Glauber dynamics of the three-state Potts model on the kagome lattice

Every site of the kagome lattice (each site has 4 neighbours) has a colour a, b or c. A configuration's weight has a factor 1/2 per bond with equal colours and 2 per a. At rate 1 each site is redrawn given the rest. Bound the generator's least nonzero decay rate Δ, for all large periodic systems whose sides are multiples of 6 cells.

All bounds and ranges are rounded outwards (lower limits down, upper ones up). The percentage width comes from the printed bounds.

Dobrushin's bound. A one-site difference between two coupled copies heals at rate 1. It spreads to a neighbour no faster than its influence, the total variation by which it changes that neighbour's law. So Δ ≥ 1 − Σ influence. Throughout, outside neighbours are treated as independent, even if shared or adjacent, which only adds cases. A site's law, as one neighbour (the partner) changes, with one row for each value of its odds, up to symmetry:
other neighbours | odds a:b:c without the partner | odds if the partner is a, b, c | influence
aab | 1:1:2 | 1:2:4, 2:1:4, 1:1:1 | 5/21
aaa | 1:4:4 | 1:8:8, 1:2:4, 1:4:2 | 2/7
bbc | 8:1:2 | 4:1:2, 16:1:4, 8:1:1 | 8/35
bbb | 16:1:8 | 8:1:8, 32:1:16, 16:1:4 | 104/357
Here 1 − (4·104/357) is about −0.17, so it fails.

Pairs. Minus the generator is a sum H of projectors hₓ = 1 − (conditional average over site x), which commute unless adjacent, so H² ≥ H + Σ{h,h′} over bonds. Also {h,h′} ≥ −c(h + h′), with c the two sites' maximal correlation given the rest. The largest distinct values:
their odds without each other | joint weights | c²
1:4:4, 1:4:4 | [[1,8,8], [8,16,32], [8,32,16]] | 4/49
1:4:4, 1:1:2 | [[1,2,4], [8,4,16], [8,8,8]] | 0.06207
4:1:4, 16:1:8 | [[64,8,64], [32,1,16], [128,8,32]] | 0.08170
2:1:1, 16:1:8 | [[32,4,32], [32,1,16], [32,2,8]] | 0.06314
16:1:8, 16:1:8 | [[256,32,256], [32,1,16], [256,16,64]] | 0.08215
16:1:8, 8:1:2 | [[128,32,64], [16,1,4], [128,16,16]] | 0.06088
So c ≤ 0.2867. Then 1 − (4·0.2867) is about −0.15, so it fails.

The coefficient of h may depend on the other sites, which h leaves alone. An exact check shows {h,h′} + ah + a′h′ ≥ 0 with these a, listed by the site's odds without its partner, for partner a, b, c:
1:4:4 → 0.2482, 0.2928, 0.2928; 4:1:4 → 0.2712, 0.2445, 0.3159; 2:1:1 → 0.2467, 0.2315, 0.2315; 4:4:1 → 0.2712, 0.3159, 0.2445; 16:1:8 → 0.2593, 0.2482, 0.3607; 8:1:2 → 0.2138, 0.2107, 0.2482; 8:2:1 → 0.2138, 0.2482, 0.2107; 16:8:1 → 0.2593, 0.3607, 0.2482; 1:1:2 → 0.2333, 0.2251, 0.2497; 1:2:1 → 0.2333, 0.2497, 0.2251
Over its bonds, a site's a add up, for example, to 0.2928 + 3·0.2333 = 0.9927 amid aaab; 0.2928 + 3·0.2333 = 0.9927 amid aaac; 2·0.2712 + 2·0.2251 = 0.9926 amid aabb; 2·0.2467 + 0.2497 + 0.2497 = 0.9928 amid aabc; 2·0.2712 + 2·0.2251 = 0.9926 amid aacc; 0.3159 + 2·0.2315 + 0.2138 = 0.9927 amid abbc; 2·0.2315 + 0.3159 + 0.2138 = 0.9927 amid abcc. The largest possible sum is 0.9928, so Δ ≥ 0.0072.

Clusters. A semidefinite program shares the products in H² among the bonds and the connected sets of k sites, so that each set's Σb{h,h′} + Σah is ≥ 0 for every boundary. Then Δ ≥ 1 − Σa, summed over the sets that contain a site.
k | shapes | boundary cases | Δ ≥ (each a constant) | Δ ≥ (each a depends on the neighbours) | unknowns in the latter | seconds
2 | 1 | 55 | fails (≈ −0.15) | 0.00751 | 30 | 0.07
3 | 2 | 441 | 0.435 | 0.486 | 135 | 9.7
Without the positive products of non-neighbours, k = 3 gives 0.486.

Upper bound. Δ ≤ ⟨H²⟩/⟨H⟩ for any test function. Take Σεₓuₓ, with u = 1, 0, 0 on a, b, c and ε having phases in multiples of π/3 whose differences have mean cosine −1/2 (averaging over the pattern's symmetric images gives every such bond that mean). With dₓ = hₓuₓ, the ratio is 1 + 2Σ_bonds Re(ε*ε′)⟨dd′⟩/Σ_sites |ε|²⟨d²⟩. Each average lies between its extremes over all boundary conditions of a surrounding patch:
patch | ⟨d²⟩ | ⟨dd′⟩ | Δ ≤
7 sites (0.05 s) | 0.174 to 0.215 | 0.0319 to 0.0478 | 0.704
10 sites (0.1 s) | 0.182 to 0.213 | 0.0348 to 0.0467 | 0.674
12 sites (1 s) | 0.187 to 0.212 | 0.0355 to 0.046 | 0.666
Per cell, the last is 1 + (−6·0.0355)/(3·0.212). So 0.486 ≤ Δ ≤ 0.666, a width of 27% of the upper bound.